Free energy of the spin-½ Heisenberg antiferromagnet on the hexagonal diamond lattice at T = 4

The infinite hexagonal diamond lattice has sites A, B, C and D in each cell (x,y,z). The bonds are A–B, A–B(−1,0,0), A–B(0,−1,0), A–D(0,0,−1), B–C, C–D, C–D(1,0,0), C–D(0,1,0) and their translates, where a bare letter means cell 0. Each site has Pauli matrices σ = (X, Y, Z), and H is the sum of σᵢ·σⱼ over bonds. Bound f = −T ln tr e^(−H/T) per site.

Bounds are rounded outwards (lower ones down, upper ones up). Gaps and their scale Δ come from the printed numbers, and Δ is rounded up.

Cover the lattice with copies of a tile of N sites. The product of their Gibbs states gives Nf ≤ −T ln tr e^(−H_tile/T) + ⟨cut bonds⟩ (Gibbs–Bogoliubov). For a lower bound, put bonds related by H's symmetries in one class, and divide each coupling in the tile by the share of its class that the tiles keep. H is then the mean of that tiling's symmetric images, and as f is concave in H, Nf is at least the scaled tile's free energy.

The tile 1 = A, 2 = B, 3 = C, 4 = D has these levels.
total spin 0: −3 − 2√3, −3 + 2√3
total spin 1: −1 − 2√2, −1, −1 + 2√2
total spin 2: 3
The trace is e^(1.616) + 3e^(0.9571) + 3e^(1/4) + e^(−0.116) + 3e^(−0.457) + 5e^(−3/4) ≈ 21.849, and the cut bonds average zero, so f ≤ −3.0841. Scaling 1–2, 3–4 by 3 and 2–3 by 2 makes the trace e^(4.64575) + 3e^(2.3028) + 3e^(1) + e^(−0.646) + 3e^(−1.303) + 5e^(−2) ≈ 144.32, so f ≥ −4.9721.

These are the bounds from the most compact tiles found, with times that leave out that search.
N | bonds kept | f ≥ | f ≤ | time
4 | 3 of 8 | −4.9721 | −3.0841 | 0.02 s
8 | 8 of 16 | −4.2758 | −3.1775 | 0.04 s
12 | 15 of 24 | −4.0030 | −3.2718 | 2 s

Now order the sites by z, then y, then x, then letter. Give each a shield, a few earlier sites, and let h be its bonds to earlier sites. By strong subadditivity, f is at least the mean over sites of ⟨h⟩ − T[S(site and shield) − S(shield)]. Each term alone is at least −T ln λmax(R), where R is e^(−h/T) traced over the site.
A has the earlier neighbours B(−1,0,0), B(0,−1,0), D(0,0,−1), and R has eigenvalues 2.227 (×4), 3.208 (×4). Its shield then grows by D(0,1,−1), B(1,−1,0), D(1,0,−1).
B has the earlier neighbour A, and R = 2.227. Its shield then grows by D(0,1,−1), B(1,−1,0), D(1,0,−1), C(−1,0,0), C(1,−1,0).
C has the earlier neighbour B, and R = 2.227. Its shield then grows by C(−1,0,0), C(1,−1,0), C(0,−1,0), C(2,−1,0), D(1,1,−1).
D has the earlier neighbours C, C(−1,0,0), C(0,−1,0), and R has eigenvalues 2.227 (×4), 3.208 (×4). Its shield then grows by D(−1,0,0), D(1,−1,0), D(0,−1,0).
So −ln(3.208 × 2.227 × 2.227 × 3.208) gives f ≥ −3.94. The Markov entropy decomposition instead minimizes that mean over density matrices that agree wherever their images under H's symmetries overlap, with shields grown to k sites. Its gap to the best tiling's f ≤ −3.2718 is given relative to Δ = 0.825, the most that the best lower bound lets f lie below −T ln 2.
k | unknown averages | f ≥ | gap/Δ | time
1 | 9 | −3.9184 | 78% | 0.3 s
2 | 10 | −3.7101 | 53% | 0.2 s
3 | 21 | −3.6772 | 49% | 0.4 s
4 | 83 | −3.6217 | 42% | 1 s
5 | 352 | −3.6050 | 40% | 6 s
6 | 1278 | −3.5967 | 39% | 30 s

These are some uncertified averages in the density matrices that attain those bounds, with a dash where none of them holds the sites.
average | k = 1 | k = 2 | k = 6
⟨XX⟩ on A, B | −0.375 | −0.334 | −0.274
⟨XX⟩ on A, D(0,0,−1) | −0.362 | −0.324 | −0.293
⟨ZZ⟩ on B(−1,0,0), B(0,−1,0) | 0.333 | 0.221 | 0.076
⟨ZZ⟩ on B(−1,0,0), D(0,0,−1) | 0.333 | 0.177 | 0.083
⟨ZZ⟩ on A, D(0,1,−1) | – | −0.451 | −0.071

With translations as the only lattice symmetry, k = 4 gives −3.6371. For comparison, the high-temperature series −T ln 2 − 3T⁻¹ − 2T⁻² + (13/2)T⁻³ is no bound. It is set beside the bounds on f here.
T | k = 4 ≥ | tiles ≤ | series
16 | −11.286 | −11.211 | −11.284
8 | −5.949 | −5.793 | −5.939
4 | −3.622 | −3.271 | −3.546
2 | −3.045 | −2.296 | −2.574
1 | −3.093 | −2.054 | 0.807